Temple and Schur bounds for Fe₄Ni₂ as a Möbius ladder with 3 rungs

Sites 1, 3, 4, 6 are Fe³⁺ (s = 5/2); sites 2, 5 are Ni²⁺ (s = 1). H = Σ J Sᵢ·Sⱼ over 9 bonds (model values, cm⁻¹):
J = 30 on 3–6
J = 26 on 1–4
J = 20 on 1–2, 1–6, 2–3, 2–5, 3–4, 4–5, 5–6
Bound E(S), the lowest energy of total spin S, and find the ground state's spin.

Bounds are rounded outwards (lower ones down, upper ones up), and the squared elements w and the terms of Schur's sum are rounded up. Errors and differences come from the printed numbers.

With S(…) summing spins, H is H₀ = 20 S(1,3,5)·S(2,4,6) plus V = 6 S₁·S₄ + 10 S₃·S₆. If S(1,5), S(1,3,5), S(2,6) and S(2,4,6) have spins a, b, c and d, H₀ has Kambe's levels ε = −10 b(b+1) − 10 d(d+1) + 10 S(S+1). Piece by piece,
  6 S₁·S₄ ≥ −6×(5/2)×(5/2 + 1) = −52.5
  10 S₃·S₆ ≥ −10×(5/2)×(5/2 + 1) = −87.5
So V ≥ −52.5 − 87.5 = −140.

By Weyl, a sector's nth level is at least its nth ε − 140; ρ is this bound for n = 2. Its first Kambe state has ⟨H⟩ = η ≥ E, where each bond of V adds J × projection factors × the dot product of the groups it joins. V's squared elements w to other states follow from 6j symbols, and only nonzero ones are listed. Temple gives E ≥ η − Σw/(ρ − η) if η < ρ. The Schur complement gives E ≥ L if L < ρ and Σ w/(ε − 140 − L) ≤ η − L.

S = 0, 42 multiplets: (a, b, c, d) = (7/2, 6, 7/2, 6) at ε = −840, (5/2, 5, 5/2, 5) at −600, (5/2, 5, 7/2, 5) at −600, (7/2, 5, 5/2, 5) at −600, …
  η = −840 + 6×(5/12)×(5/12)×(−42) + 10×(5/12)×(5/12)×(−42) = −2870/3, between −956.667 and −956.666, and ρ = −740.
  To (5/2, 5, 7/2, 5) at −600: w = 6²×325/264 < 44.32
  To (7/2, 5, 5/2, 5) at −600: w = 10²×325/264 < 123.2
  To (7/2, 5, 7/2, 5) at −600: w = (6 + 10)²×8125/6336 < 328.3
  Temple: E ≥ −956.667 − 495.82/216.666 ≥ −958.96.
  Schur: L = −958.94 works, as 44.32/218.94 + 123.2/218.94 + 328.3/218.94 ≤ 0.203 + 0.563 + 1.5 = 2.266 ≤ 2.273.

S = 1, 117 multiplets: (a, b, c, d) = (7/2, 6, 7/2, 6) at ε = −820, (5/2, 5, 7/2, 6) at −700, (7/2, 5, 7/2, 6) at −700, (7/2, 6, 5/2, 5) at −700, …
  η = −820 + 6×(5/12)×(5/12)×(−41) + 10×(5/12)×(5/12)×(−41) = −8405/9, between −933.889 and −933.888, and ρ = −840.
  To (5/2, 5, 7/2, 6) at −700: w = 6²×125/864 < 5.209
  To (7/2, 5, 7/2, 6) at −700: w = (5×6 − 7×10)²×125/20736 < 9.646
  To (7/2, 6, 5/2, 5) at −700: w = 10²×125/864 < 14.47
  To (7/2, 6, 7/2, 5) at −700: w = (7×6 − 5×10)²×125/20736 < 0.3859
  To (5/2, 5, 7/2, 5) at −580: w = 6²×11375/9504 < 43.09
  To (7/2, 5, 5/2, 5) at −580: w = 10²×11375/9504 < 119.7
  To (7/2, 5, 7/2, 5) at −580: w = (6 + 10)²×284375/228096 < 319.2
  Temple: E ≥ −933.889 − 511.7009/93.888 ≥ −939.34.
  Schur: L = −936.43 works, as 5.209/96.43 + 9.646/96.43 + 14.47/96.43 + 0.3859/96.43 + 43.09/216.43 + 119.7/216.43 + 319.2/216.43 ≤ 0.055 + 0.101 + 0.151 + 0.005 + 0.2 + 0.554 + 1.475 = 2.541 ≤ 2.541.

Diagonalization certifies −958.45130 ≤ E(0) ≤ −958.45129. Errors from that upper end, relative to η − E ≈ −956.666 + 958.45129 = 1.78529, with Schur and Ritz keeping the lowest Kambe states exactly:
  Weyl: ≥ −980 (1207%)
  Temple: ≥ −958.96 (28%)
  1 state: ≥ −958.94 (27%), ≤ −956.666 (100%)
  5 states: ≥ −958.4557 (0.25%), ≤ −958.431 (1.1%)
  14 states: ≥ −958.45133 (<0.01%), ≤ −958.45113 (<0.01%)
Second-order perturbation theory, −956.666 − 44.32/240 − 123.2/240 − 328.3/240 ≈ −958.73, is too low by 16% of η − E.

For other spins Weyl gives E(2) ≥ −920 from (7/2, 6, 7/2, 6), E(3) ≥ −860 from (7/2, 6, 7/2, 6), E(4) ≥ −780 from (7/2, 6, 7/2, 6), and no less for the rest. So S = 0 is lowest, by between −936.43 + 958.45129 = 22.02129 and −933.888 + 958.4513 = 24.5633 cm⁻¹.